Free energy of the three-state Potts model with couplings of both signs on the bisected hexagonal lattice with two types of bond

The infinite bisected hexagonal lattice has sites A to F in each cell (x,y). With a bare letter meaning cell 0, the bonds of type 1 are the translates of A–B, A–C, A–F(0,−1), B–D(−1,0), B–E, B–E(0,−1), C–D, C–E, C–E(1,−1), D–F, E–F and E–F(−1,0); those of type 2 are the translates of A–E, A–E(0,−1), A–E(1,−1), D–E, D–E(1,0) and D–E(1,−1). Each site has one of the colours a, b, c, and δᵢⱼ is 1 for equal colours and 0 otherwise. The Boltzmann weight has a factor (6/5)^δᵢⱼ for each bond of type 1 and (1/3)^δᵢⱼ for each bond of type 2. Z sums these weights on a box of N sites with free boundaries. Bound p = lim (ln Z)/N, which is −βf per site.

Bounds are rounded outwards (lower ones down, upper ones up), and the gaps between them come from the printed numbers.

Give the states a, b, c independent probabilities (1/31, 15/31, 15/31) on A and D; (3/8, 5/16, 5/16) on B, C and F; (10/11, 1/22, 1/22) on E. By Gibbs–Bogoliubov, p is at least any state's entropy plus its mean log weight, here 0.87976 + 0.68383 ln(6/5) + 0.07331 ln(1/3), so p ≥ 0.9238.

Order the sites by y, then x, then letter, and write the weight as a product of one factor W per site, which depends on that site and on a few earlier ones, its shield. Summing over the last site turns its W into a number R(shield), and so on backwards, so each site multiplies Z by between min R and max R. Moving a positive factor from some sites in one W to their translates in another leaves p unchanged, and can make R more even. Each site is numbered 0, and its shield 1, 2, … is the first k of its list, but always includes those before the semicolon, with which it interacts.
A: E(1,−1), F(0,−1), E(0,−1); D(−1,0), E(−1,0), F(−1,0), E(2,−1)
B: A, D(−1,0), E(0,−1); E(−1,0), E(1,−1), F(−1,0), E(2,−1)
C: A, E(1,−1); D(−1,0), E(−1,0), F(−1,0), E(2,−1), B
D: C, E(1,−1); A, D(−1,0), E(2,−1), E(−1,0), F(−1,0)
E: D, C, B, A, F(−1,0), D(−1,0); E(−1,0)
F: E, D; E(2,−1), E(1,−1), E(3,−1), E(−1,0), F(1,−1)
Shield states are listed up to permuting the colours.

With nothing moved, only the sites that interact with site 0 matter.
A: W = (6/5)^δ₀₂ · (1/3)^(δ₀₁ + δ₀₃), so R(aaa) = 2/15 + 2 = 32/15, R(aab) = R(abb) = 2/5 + 1/3 + 1 = 26/15, R(aba) = 1/9 + 6/5 + 1 = 104/45, R(abc) = 2×1/3 + 6/5 = 28/15.
B: W = (6/5)^(δ₀₁ + δ₀₂ + δ₀₃), so R(aaa) = 216/125 + 2 = 466/125, R(aab) = R(aba) = R(abb) = 36/25 + 6/5 + 1 = 91/25, R(abc) = 3×6/5 = 18/5.
C: W = (6/5)^(δ₀₁ + δ₀₂), so R(aa) = 36/25 + 2 = 86/25, R(ab) = 2×6/5 + 1 = 17/5.
D: W = (6/5)^δ₀₁ · (1/3)^δ₀₂, so R(aa) = 2/5 + 2 = 12/5, R(ab) = 6/5 + 1/3 + 1 = 38/15.
E: W = (6/5)^(δ₀₂ + δ₀₃ + δ₀₅) · (1/3)^(δ₀₁ + δ₀₄ + δ₀₆). The 122 sums run from R(aabbcc) = 3×0.400 = 1.200 to R(abbaba) = 0.037 + 1.728 + 1 = 2.765.
F: W = (6/5)^(δ₀₁ + δ₀₂), so R(aa) = 36/25 + 2 = 86/25, R(ab) = 2×6/5 + 1 = 17/5.
Hence, rounding outwards, 26/15 × 18/5 × 17/5 × 12/5 × 1.200 × 17/5 ≤ e^(6p) ≤ 104/45 × 466/125 × 86/25 × 38/15 × 2.766 × 86/25, and 0.889 ≤ p ≤ 1.096.

At k = 3, move factors from 1,2 of A to 0,5 of E; 2,3 of D to 1,0 of A; 1,2 of D to 0,2 of C; 3,4 of E to 0,1 of B; 2,4 of E to 0,1 of C; 2,6 of E to 0,3 of C; 1,2 of E to 0,1 of D and 1,4 of E to 0,3 of D.
A: W = (6/5)^δ₀₂ · (1/3)^(δ₀₁ + δ₀₃) · (12/11)^δ₁₂ · (10/11)^δ₀₁, so R(aaa) = 16/121 + 2×12/11 = 280/121, R(aab) = 48/121 + 4/11 + 12/11 = 224/121, R(aba) = 10/99 + 6/5 + 1 = 1139/495, R(abb) = 10/33 + 2/5 + 1 = 281/165, R(abc) = 10/33 + 6/5 + 1/3 = 101/55.
B: W = (6/5)^(δ₀₁ + δ₀₂ + δ₀₃) · (9/10)^δ₀₁, so R(aaa) = 972/625 + 2 = 2222/625, R(aab) = R(aba) = 162/125 + 6/5 + 1 = 437/125, R(abb) = 27/25 + 36/25 + 1 = 88/25, R(abc) = 27/25 + 2×6/5 = 87/25.
C: W = (6/5)^(δ₀₁ + δ₀₂) · (18/19)^δ₀₂ · (15/16)^(δ₀₁ + δ₀₃), so R(aaa) = 1.199 + 2 = 3.199, R(aab) = 1.2789 + 0.9375 + 1 ≈ 3.216, R(aba) = 1.055 + 1.137 + 1 = 3.192, R(abb) = 1.125 + 1.066 + 1 = 3.191, R(abc) = 1.1250 + 1.1368 + 0.9375 ≈ 3.199.
D: W = (6/5)^δ₀₁ · (1/3)^δ₀₂ · (11/10)^δ₂₃ · (19/18)^δ₁₂ · (15/16)^δ₀₁ · (7/5)^δ₀₃, so R(aaa) = 0.610 + 2×1.161 = 2.932, R(aab) = 0.3958 + 1.4778 + 1.0556 ≈ 2.929, R(aba) = 1.575 + 0.333 + 1 = 2.908, R(abb) = 1.238 + 0.513 + 1.100 = 2.851, R(abc) = 1.125 + 0.333 + 1.400 = 2.858.
E: W = (6/5)^(δ₀₂ + δ₀₃ + δ₀₅) · (1/3)^(δ₀₁ + δ₀₄ + δ₀₆) · (11/12)^δ₀₅ · (10/9)^δ₃₄ · (16/15)^(δ₁₂ + δ₂₄ + δ₂₆) · (5/7)^δ₁₄. The 122 sums run from R(abbaab) = 0.093 + 0.366 + 0.762 = 1.221 to R(aaaaba) = 0.051 + 1.060 + 0.963 = 2.074.
F: W = (6/5)^(δ₀₁ + δ₀₂), so R(aaa) = R(aab) = 36/25 + 2 = 86/25, R(aba) = R(abb) = R(abc) = 2×6/5 + 1 = 17/5.
Hence, rounding outwards, 281/165 × 87/25 × 3.190 × 2.850 × 1.220 × 17/5 ≤ e^(6p) ≤ 280/121 × 2222/625 × 3.217 × 2.932 × 2.075 × 86/25, and 0.901 ≤ p ≤ 1.053.

Next, arbitrary moved factors are optimized for each side separately, the lower one by a local search. The upper bound is then the Markov entropy decomposition, which replaces the entropy per site by that of a site given its shield. Gaps are relative to Δ = p − 0.8540, the gain over uniformly random states, which is 0.126 at the midpoint of the best bounds.
k | shield states | p ≥ | p ≤ | gap/Δ | time
2 | 138 | 0.941 | 1.058 | 93% | 0.5 s
3 | 147 | 0.943 | 1.032 | 71% | 0.6 s
4 | 192 | 0.953 | 1.012 | 47% | 0.7 s
5 | 327 | 0.955 | 1.012 | 45% | 2 s
6 | 732 | 0.957 | 1.012 | 44% | 9 s
7 | 2,190 | 0.969 | 0.990 | 17% | 13 s

The Bethe approximation, 0.9764, is not excluded by the bounds. At k = 5, the upper bound is 1.096 with nothing moved, no better with one-site factors, 1.020 with pairs, 1.013 with triples and 1.012 with four-site factors, as with all factors.

The local distribution that attains the k = 7 upper bound has, uncertified, ⟨δᵢⱼ⟩ = 0.365 on type 1 and ⟨δᵢⱼ⟩ = 0.106 on type 2, against 0.342 and 0.073 in the product state. With the weight (1/3)^(δᵢⱼ) changed to w^(δᵢⱼ), w = 2/9 gives p ≤ 0.959 and w = 1/2 gives p ≤ 1.049. As p is convex in ln w, with slope ⟨δᵢⱼ⟩ on type 2, chords to p ≥ 0.969 prove 0.02 ≤ ⟨δᵢⱼ⟩ ≤ 0.20, averaged over bonds of type 2.